Blume–Emery–Griffiths model on the hexagonal lattice of chains, with J₁, J₂, K₁ and D

The infinite hexagonal lattice of chains consists of the integer points (x, y, z), with metric R² = 3x² + 3xy + 3y² + 2z². Each site has a spin S = 0 or ±1, and H = Σ J SᵢSⱼ + Σ K Sᵢ²Sⱼ² + Σ D Sᵢ², counting each pair once, with couplings labelled by symmetry class.

class | R² | example | pairs per site
1 | 2 | (0,0,0) to (0,0,1) | 1
2 | 3 | (0,0,0) to (1,0,0) | 3

Bound the ground-state energy per site, E₀, for (J₁, J₂, K₁, D) = (5, 2, 3, 3), (−6, 3, 2, 8), (3, 1, 1, 1) and (−4, 1, 2, −1).

With spatial averages Q = ⟨S²⟩, C = ⟨SᵢSⱼ⟩ and X = ⟨Sᵢ²Sⱼ²⟩, the energy per site is E = J₁C₁ + 3J₂C₂ + K₁X₁ + DQ. An inequality that holds in every state of a small cluster can be averaged over all the cluster's symmetry images. That makes it a linear constraint on these moments in any configuration, periodic or not. Below, a, b, c, … are the values on a cluster's sites, in order, and brackets give the classes of their pairs. Each step adds a constraint that the last optimum violates, and minimizes E again. The steps were picked from a wider search, with the final certificate known.

For (5, 2, 3, 3), E = 3Q + 5C₁ + 6C₂ + 3X₁. Term by term, E ≥ −11 at the moments (Q, C₁, C₂, X₁) = (0, −1, −1, 0).
On the pair a (0,0,0), b (0,0,1) [in class 1], ab + a²b² ≥ 0 in all 3² states, so L₁ = C₁ + X₁ ≥ 0. It was −1 at the last optimum; now linear programming gives E ≥ −8 at (0, −1, −1, 1).
On (0,0,0), (1,0,0) [in class 2], a² + b² + 2ab ≥ 0 in all 3² states, so L₂ = Q + C₂ ≥ 0. It was −1; now E ≥ −5 at (1, −1, −1, 1).
On the equilateral triangle a (0,0,0), b (1,0,0), c (0,1,0) [all pairs in class 2], a² + b² + c² + 2ab + 2ac + 2bc ≥ 0 in all 3³ states, so L₃ = Q + 2C₂ ≥ 0. It was −1; now E ≥ −2 at (0, −1, 0, 1).
On the sites of L₁, a² + b² − 2a²b² ≥ 0 in all 3² states, so L₄ = Q − X₁ ≥ 0. It was −1, but (1, −1, −1/2, 1) still reaches −2.
On the sites of L₃, ab + ac + bc ≥ −1 in all 3³ states, so L₅ = 1 + 3C₂ ≥ 0. It was −1/2; now E ≥ −4/3 at (2/3, −2/3, −1/3, 2/3).
The certificate is E + 4/3 = 5L₁ + L₃ + 2L₄ + (4/3)L₅, in which no term is negative. From above, a search of periodic cells suggests S = −1 where 2x − 2y + 3z ≡ 0, 1 mod 6; S = +1 for 3, 4; otherwise S = 0 (6-site cell). Per cell SᵢSⱼ sums to −4 over 6 and −6 over 18 pairs, which matches the optimum, so E₀ = −4/3.
Relative to the ordering energy (a uniformly random configuration’s energy minus this one’s), 10/3 + 4/3 = 14/3, the gap went 207%, 143%, 79%, 14%, 14%, 0, and dropping one constraint reopens it to 79% (L₁), 7.1% (L₃), 14% (L₄) or 14% (L₅). For general couplings the multipliers are J₁ on L₁, K₁ + D − J₁ on L₃, J₁ − K₁ on L₄ and (2J₁ + 3J₂ − 2K₁ − 2D)/3 on L₅. Varying K₁ alone, the proof holds for 2 ≤ K₁ ≤ 5. Below 2 the structure is beaten by S = −1 where y + z ≡ 0 mod 2; otherwise S = +1 (2-site cell), with moments (1, −1, −1/3, 1). Above 5 it is beaten by S = 0 everywhere, with moments (0, 0, 0, 0).

For (−6, 3, 2, 8), E = 8Q − 6C₁ + 9C₂ + 2X₁. With L₁ to L₅, E ≥ −6 at (0, 1, 0, 0).
On the sites of L₁, the integer N = a−b has ⟨N⟩ = 0 and ⟨N²⟩ = 2Q − 2C₁, so N(N−1) ≥ 0 gives L₆ = Q − C₁ ≥ 0. It was −1; now E ≥ −5/3 at (2/3, 2/3, −1/3, 0).
On the sites of L₁, −ab + a²b² ≥ 0 in all 3² states, so L₇ = −C₁ + X₁ ≥ 0. It was −2/3; now E ≥ −1/3 at (2/3, 2/3, −1/3, 2/3).
The certificate is E + 1/3 = 4L₃ + (1/3)L₅ + 4L₆ + 2L₇. Take S = −1 where x − y ≡ 0 mod 3; S = +1 for 1; otherwise S = 0 (3-site cell). Per cell SᵢSⱼ sums to 2 over 3 and −3 over 9 pairs, which matches the optimum, so E₀ = −1/3.
Relative to the ordering energy, 56/9 + 1/3 = 59/9, the gap went 86%, 20%, 0, and dropping one constraint reopens it to 20% (L₃), 2.5% (L₅) or 20% (L₇). Dropping just L₆ costs nothing. As C₁ = 2/3 + L₃ − (2/3)L₅ − L₆, any configuration within ε of E₀ has 2/3 − 2ε ≤ C₁ ≤ 2/3 + (1/4)ε.

For (3, 1, 1, 1), E = Q + 3C₁ + 3C₂ + X₁. With L₁ to L₇, E ≥ −2 at (1, −1, −1/3, 1).
The certificate is E + 2 = 2L₁ + L₄ + L₅ + (1 + C₁). Take S = −1 where y + z ≡ 0 mod 2; otherwise S = +1 (2-site cell). Per cell SᵢSⱼ sums to −2 over 2 and −2 over 6 pairs, which matches the optimum, so E₀ = −2.
Relative to the ordering energy, 10/9 + 2 = 28/9, dropping one constraint reopens the gap to 43% (L₁), 11% (L₄) or 16% (L₅). The simpler choice of S = 0 everywhere has moments (0, 0, 0, 0), so the certificate's nonzero terms are L₅ = 1 and 1 + C₁ = 1, and it lies 1 + 1 = 2 above the lower bound.

For (−4, 1, 2, −1), E = −Q − 4C₁ + 3C₂ + 2X₁. With L₁ to L₇, E ≥ −4 at (1, 1, −1/3, 1).
The certificate is E + 4 = L₅ + 2L₇ + (1 − Q) + 2(1 − C₁). Take S = −1 where y ≡ 0 mod 2; otherwise S = +1 (2-site cell). Per cell SᵢSⱼ sums to 2 over 2 and −2 over 6 pairs, which matches the optimum, so E₀ = −4.
Relative to the ordering energy, 2/9 + 4 = 38/9, dropping one constraint reopens the gap to 12% (L₅) or 47% (L₇). For general couplings the multipliers are J₂ on L₅, K₁ on L₇, −D on (1 − Q) and −J₁ − K₁ on (1 − C₁). Varying D alone, the proof holds for D ≤ 0.

The searches whose results were kept took 0.3 s.